The vertical singlet–triplet gap of 3-fluorothiophene, by partitioning

3-Fluorothiophene, C₄H₃FS, is the planar ring S–CH–C(F)–CH–CH, numbered 1 to 5 in that order, with F6 on C3. The ring atoms lie on a circle in the yz plane, with z pointing from its centre to S1 and numbers increasing from +z towards +y, and outside bonds are radial. It has S1–C2 = 1.72, C2–C3 = 1.38, C3–C4 = 1.42, C4–C5 = 1.38, C5–S1 = 1.72, C3–F6 = 1.34 and C–H = 1.09 Å. Ĥ is the Coulomb Hamiltonian of 8 π electrons (44 more are frozen) in 6 orbitals: π₁² π₂² π₃² π₄² of Hartree–Fock (RHF) in cc-pVDZ, and the 2 virtual π combinations closest to the STO-3G space. Its rounded integrals define a finite-basis problem, not the continuum one. Energies are in mEh, with totals counted from E(RHF) = −650.160 Eh. The Fock levels are π₁ −695 (84% on F6), π₂ −529 (33% on S1), π₃ −350 (42% on S1), π₄ −337 (35% on C2), π₅ 203 (33% on C5) and π₆ 341 (37% on C3). Percentages are uncertified weights of orbitals on atoms and, below, of vectors in excitations i → a of the RHF determinant (only the largest are listed). The active orbitals are then relaxed to minimize the mean energy of the two states below (CASSCF), and keep their names.

Bound G = E(triplet) − E(singlet) between the lowest states of each spin in these orbitals (labels in Cs), from growing sets of perturbatively selected configurations. Bounds are rounded outwards. Widths are taken from the printed bounds; other table entries, intermediate steps and diagnostics use unrounded values.

As an exception, the bounds on G come from the printed bounds on the two energies. The Ritz bound U is rounded up.

Each set starts from the heaviest configuration in its spin's lowest state, as found by an untimed diagonalization. The kept configurations give a Ritz bound U, with residual r. Replacing Ĥ's block among the others by anything smaller gives a lower bound, as a small Schur complement. Two choices are a flat floor q, and a scaled diagonal U + κ(D − U), with D each configuration's mean energy. The best q and κ are found from that whole block, and proved by Cholesky factorizations. For small r, the scaled bound is usually about U − e₂/κ, where e₂ = Σr²/(D − U) is the second-order correction.

The singlet (105 ¹A′ states) starts from RHF's occupations. Its largest second-order terms are 11.9 (π₄² → π₅²), 7.43 (π₃ π₄ → π₅ π₆) and 5.91 (π₃² → π₅²). With a residual norm of 185.62 and q = 179, the flat bound is 90.86 − √(88.14² + 185.62²) ≈ −114.7.
kept | ms | U | ‖r‖ | q | flat bound | e₂ | κ | scaled bound | state that limits κ
1 | 9 | 2.8 | 186 | 179 | −114.7 | 47.7 | 0.36 | −92.5 | 19% π₃ → π₅
3 | 8 | −13.7 | 158 | 185 | −102.2 | 28.6 | 0.40 | −75.1 | 24% π₃ → π₅
7 | 8 | −26.9 | 129 | 208 | −87.2 | 17.6 | 0.48 | −61.9 | 24% π₃ → π₅
15 | 8 | −40.6 | 87.8 | 227 | −70.2 | 7.28 | 0.57 | −54.0 | 39% π₃ → π₅
28 | 9 | −46.7 | 50.9 | 238 | −57.4 | 1.90 | 0.63 | −50.0 | 46% π₃ → π₅
47 | 11 | −48.43 | 27.1 | 570 | −49.78 | 0.493 | 0.75 | −49.15 | 17% π₁ π₂ π₄ → π₅² π₆
With 28 kept, the scaled bound is 1.0 under the uncertified −48.995, and the flat one 8.4. Plain U − e₂ is no bound: with 1 kept it gives −44.9, above that −48.995.

The triplet (105 ³A′ states) starts from π₄ → π₅. Left outside is a state that is 73% π₃ → π₅, too low for a useful κ. With a residual norm of 159.35 and q = 131, the flat bound is 141.37 − √(10.37² + 159.35²) ≈ −18.4.
kept | ms | U | ‖r‖ | q | flat bound | e₂ | κ | scaled bound | state that limits κ
1 | 3 | 151.8 | 159 | 131 | −18.4 | – | – | – | 73% π₃ → π₅
3 | 4 | 132.9 | 151 | 213 | 16.0 | 38.9 | 0.30 | 50.3 | 42% π₄ → π₆
9 | 5 | 118.3 | 142 | 314 | 42.3 | 24.7 | 0.54 | 76.1 | 20% π₃ π₄ → π₅²
16 | 4 | 103.7 | 104 | 321 | 57.3 | 12.7 | 0.61 | 82.3 | 49% π₂ → π₅
28 | 5 | 94.7 | 73.8 | 325 | 67.8 | 5.51 | 0.64 | 85.4 | 54% π₂ → π₅
47 | 6 | 90.0 | 43.1 | 764 | 87.0 | 1.49 | 0.72 | 87.7 | 25% π₁ π₄ → π₅ π₆
With 28 kept, the scaled bound is 2.8 under the uncertified 88.152, and the flat one 20. Plain U − e₂ is no bound: with 3 kept it gives 94.0, above that 88.152. Ignoring the signs outside the kept 28, as Gershgorin's discs do, would cut κ from 0.64 to 0.05.

Row by row, with the better lower bound, G lies in [−21.2, 244.3], [64.0, 208.0], [103.0, 180.2], [122.9, 157.7], [132.1, 144.7] and [136.13, 139.15]. The last is [3.704, 3.787] eV, with a width of 2.2% of the uncertified |G| = 137.1 mEh. In this space the singlet is lower, as row 2 is the first to show.